Handy–Bessis bounds for the potential 4/r + 0.25r (three dimensions, ℓ = 3)

A particle in three dimensions has H = p² + V(r), with V = 4/r + 0.25r and ħ = 2m = 1. Its angular momentum is ℓ = 3. Bound the lowest level of this sector, E₀.

Bounds, including derived ones, are rounded outwards (lower ones down, upper ones up). Widths and widening factors come from the printed numbers.

The reduced radial function u obeys −u″ + Uu = Eu, with U = 12r⁻² + 4r⁻¹ + 0.25r, and vanishes at the origin like r⁴. The lowest state has no node, so μₜ = ∫rᵗ Gu dr, with G = r⁴, are the moments of a positive measure. For a test function Gh, (H − E)Gh = GR with
  R = −h″ − 8r⁻¹h′ + (0.25r + 4r⁻¹ − E)h.
At E = E₀, ∫GRu dr = 0. Taking h = rᵗ gives
  0.25μₜ₊₁ − Eμₜ + 4μₜ₋₁ − t(t + 7)μₜ₋₂ = 0
With μ₀ = 1, in terms of E and μ₁,
  μ₋₁ = (4E − μ₁)/16
  μ₂ = −16 + 8E − 2μ₁ + 4Eμ₁
  μ₃ = 72 − 64E + 32E² − 16μ₁ − 8Eμ₁ + 16E²μ₁
  μ₄ = 256 + 160E − 256E² + 128E³ + 152μ₁ − 128Eμ₁ − 32E²μ₁ + 64E³μ₁
  μ₅ = −3968 + 3456E + 128E² − 1024E³ + 512E⁴ − 96μ₁ + 1440Eμ₁ − 768E²μ₁ − 128E³μ₁ + 256E⁴μ₁

Their Hankel matrix must be positive, also when weighted by r⁻¹. For instance,
  μ₂ − μ₁² = −16 + 8E − 2μ₁ + 4Eμ₁ − μ₁² ≥ 0
  μ₁μ₃ − μ₂² = −256 + 256E − 64E² + 8μ₁ + 96Eμ₁ − 32E²μ₁ − 20μ₁² + 8Eμ₁² ≥ 0
Where that fails, some h has R > 0, which the integral above forbids at E₀. At E = 2.66,
  h = r⁵ + 100r⁴ − 6000r³ + 114000r² − 937000r + 2886000
  h′ = 5r⁴ + 400r³ − 18000r² + 228000r − 937000
  h″ = 20r³ + 1200r² − 36000r + 228000
  R = 0.25r⁶ + 22.34r⁵ − 1762r⁴ + 44800r³ − 565890r² + 3849920r − 13476760 + 19040000r⁻¹
R is positive for r > 0, with minimum 1300 at r ≈ 9.63. As h > 0 too, the local energy E + R/h exceeds E, and E₀ > 2.66 (Barta).
The table has the best bounds found as more moments are used, each with an exactly checked h. Diagonalization guides the search for E. The interval's width is relative to the first excitation energy in this sector, E₁ − E₀ ≈ 0.436.

moments up to | matrix size | E₀ | width | seconds
r² | 2 | ≥ 1.99 | — | 0.02
r⁴ | 3 | ≥ 2.50 | — | 0.03
r⁶ | 4 | [2.682, 3.57] | 2.0 | 0.05
r⁸ | 5 | [2.712, 2.80] | 0.20 | 0.04
r¹⁰ | 6 | [2.712, 2.739] | 0.062 | 0.05
r¹² | 7 | [2.7294, 2.7338] | 0.010 | 0.05
r¹⁴ | 8 | [2.73174, 2.7335] | 0.0040 | 0.07
r¹⁶ | 9 | [2.73199, 2.73221] | 5.0×10⁻⁴ | 0.08
r²⁰ | 11 | [2.7320945, 2.732104] | 2.2×10⁻⁵ | 0.1
r²⁴ | 13 | [2.73209775, 2.73209817] | 9.6×10⁻⁷ | 0.2
r²⁸ | 15 | [2.732098037, 2.732098055] | 4.1×10⁻⁸ | 0.2

With moments up to r¹⁰: leaving out the matrix weighted by r⁻¹ widens the interval to [2.712, 2.745], by a factor of 1.2. Any positive factor may multiply both the measure and the test function, which changes the recursion. With moments up to r¹⁰, and factors scaled to the diagonalized state's size:

factor | E₀ | width
exp(−0.3r) | [2.7307, 2.7371] | 0.015
exp(−0.7r) | [2.7311, 2.73233] | 0.0028
exp(−2r) | [2.73160, 2.741] | 0.022

With the factor exp(−0.7r),
  R = −h″ + (1.4 − 8r⁻¹)h′ + (0.25r − 0.49 + 9.6r⁻¹ − E)h
  0.25μₜ₊₁ − [0.49 + E]μₜ + 0.2(7t + 48)μₜ₋₁ − t(t + 7)μₜ₋₂ = 0
At E = 2.728,
  h = r⁷ − 60r⁶ + 1380r⁵ − 14700r⁴ + 67000r³ − 74000r² − 31000r + 373000
  h′ = 7r⁶ − 360r⁵ + 6900r⁴ − 58800r³ + 201000r² − 148000r − 31000
  h″ = 42r⁵ − 1800r⁴ + 27600r³ − 176400r² + 402000r − 148000
  R = 0.25r⁸ − 18.218r⁷ + 557.48r⁶ − 9293.84r⁵ + 91642.6r⁴ − 540346r³ + 1801782r² − 2734592r − 209314 + 3828800r⁻¹
R is positive for r > 0, with minimum 50 at r ≈ 6.35. Also h > 0, so E₀ > 2.728.
At E = 2.737,
  h = r⁷ + 300r⁶ − 12000r⁵ + 160000r⁴ − 807000r³ + 1080000r² − 2150000r − 100000
  h′ = 7r⁶ + 1800r⁵ − 60000r⁴ + 640000r³ − 2421000r² + 2160000r − 2150000
  h″ = 42r⁵ + 9000r⁴ − 240000r³ + 1920000r² − 4842000r + 2160000
  R = 0.25r⁸ + 71.773r⁷ − 3948.7r⁶ + 84026r⁵ − 940670r⁴ + 6026189r³ − 22199260r² + 44515050r − 42767300 + 16240000r⁻¹
R is positive for r > 0, with minimum 3400 at r ≈ 7.90. Here h changes sign at r ≈ 12.2. Kept only where h < 0, so that hR < 0, the test function is a trial state of energy below E, so E₀ < 2.737.

moments up to | E₀ with this factor | width | seconds
r² | ≥ 2.61 | — | 0.02
r⁴ | [2.63, 2.80] | 0.39 | 0.04
r⁶ | [2.722, 2.762] | 0.092 | 0.04
r⁸ | [2.7292, 2.7352] | 0.014 | 0.05
r¹⁰ | [2.7311, 2.73233] | 0.0028 | 0.05
r¹² | [2.732064, 2.73230] | 5.4×10⁻⁴ | 0.06
r¹⁴ | [2.732074, 2.732106] | 7.3×10⁻⁵ | 0.08
r¹⁶ | [2.7320968, 2.7321000] | 7.3×10⁻⁶ | 0.07
r²⁰ | [2.73209795, 2.732098058] | 2.5×10⁻⁷ | 0.1

Together, these bounds put E₀ in [2.732098037, 2.732098055]. E₀ is concave in the coefficient of r in V, with slope ⟨r⟩. The same method gives E₀ ≥ 2.66756156 at 0.24 and E₀ ≥ 2.79564214 at 0.26. The chords to E₀ ≤ 2.732098055 at 0.25 put ⟨r⟩ in [6.354, 6.454], and diagonalization gives 6.403.

Perturbation theory about the Coulomb potential −5.6/r, whose lowest state is r⁴ exp(−0.7r), multiplies that state by 1 + h₁ + h₂ + …, with
  h₁ = (336r − 25r²)/280
  h₂ = (14942712r² − 2294600r³ + 91875r⁴)/23049600
Its partial sums, of the terms as rounded, compare with the best bounds on E₀ as follows.

order | energy term | sum | (sum − nearer bound)/(E₁ − E₀)
0 and 1 | 979/350 ≈ 2.7971 | 2.7971 | 0.15
2 | ≈ −0.1491 | 2.6480 | −0.19
3 | ≈ 0.2855 | 2.9335 | 0.46
4 | ≈ −1.0495 | 1.8840 | −1.9
5 | ≈ 5.7135 | 7.5975 | 11

Let E* be the lowest level for ℓ = 4. With test functions r⁵ exp(−0.7r) h,
  R = −h″ + (1.4 − 10r⁻¹)h′ + (0.25r − 0.49 + 11r⁻¹ − E)h
  0.25μₜ₊₁ − [0.49 + E]μₜ + 0.2(7t + 55)μₜ₋₁ − t(t + 9)μₜ₋₂ = 0
  μ₋₁ = (49 + 100E − 25μ₁)/1100
  μ₂ = (−13150 + 1000E + 289μ₁ + 1100Eμ₁)/275
  μ₃ = (−39350 − 1266000E + 100000E² − 365339μ₁ + 82800Eμ₁ + 110000E²μ₁)/6875
At E = 2.92,
  h = r⁵ + 1000r⁴ − 26000r³ + 200000r² − 390000r + 470000
  h′ = 5r⁴ + 4000r³ − 78000r² + 400000r − 390000
  h″ = 20r³ + 12000r² − 156000r + 400000
  R = 0.25r⁶ + 246.59r⁵ − 9892r⁴ + 155190r³ − 1226700r² + 5143400r − 10838700 + 9070000r⁻¹
R is positive for r > 0, with minimum 1500 at r ≈ 6.29. Also h > 0, so E* > 2.92.
At E = 2.97,
  h = r⁵ − 50r⁴ + 820r³ − 4300r² − 2100r + 19000
  h′ = 5r⁴ − 200r³ + 2460r² − 8600r − 2100
  h″ = 20r³ − 600r² + 4920r − 8600
  R = 0.25r⁶ − 15.96r⁵ + 396r⁴ − 4812.2r³ + 29417r² − 76844r + 2820 + 230000r⁻¹
R is positive for r > 0, with minimum 31 at r ≈ 4.99. Here h changes sign at r ≈ 2.31 and 11.5, so E* < 2.97.
Moments up to r²⁰ put E* in [2.94032875, 2.940328843], and E* − E₀ in [0.208230695, 0.208230806].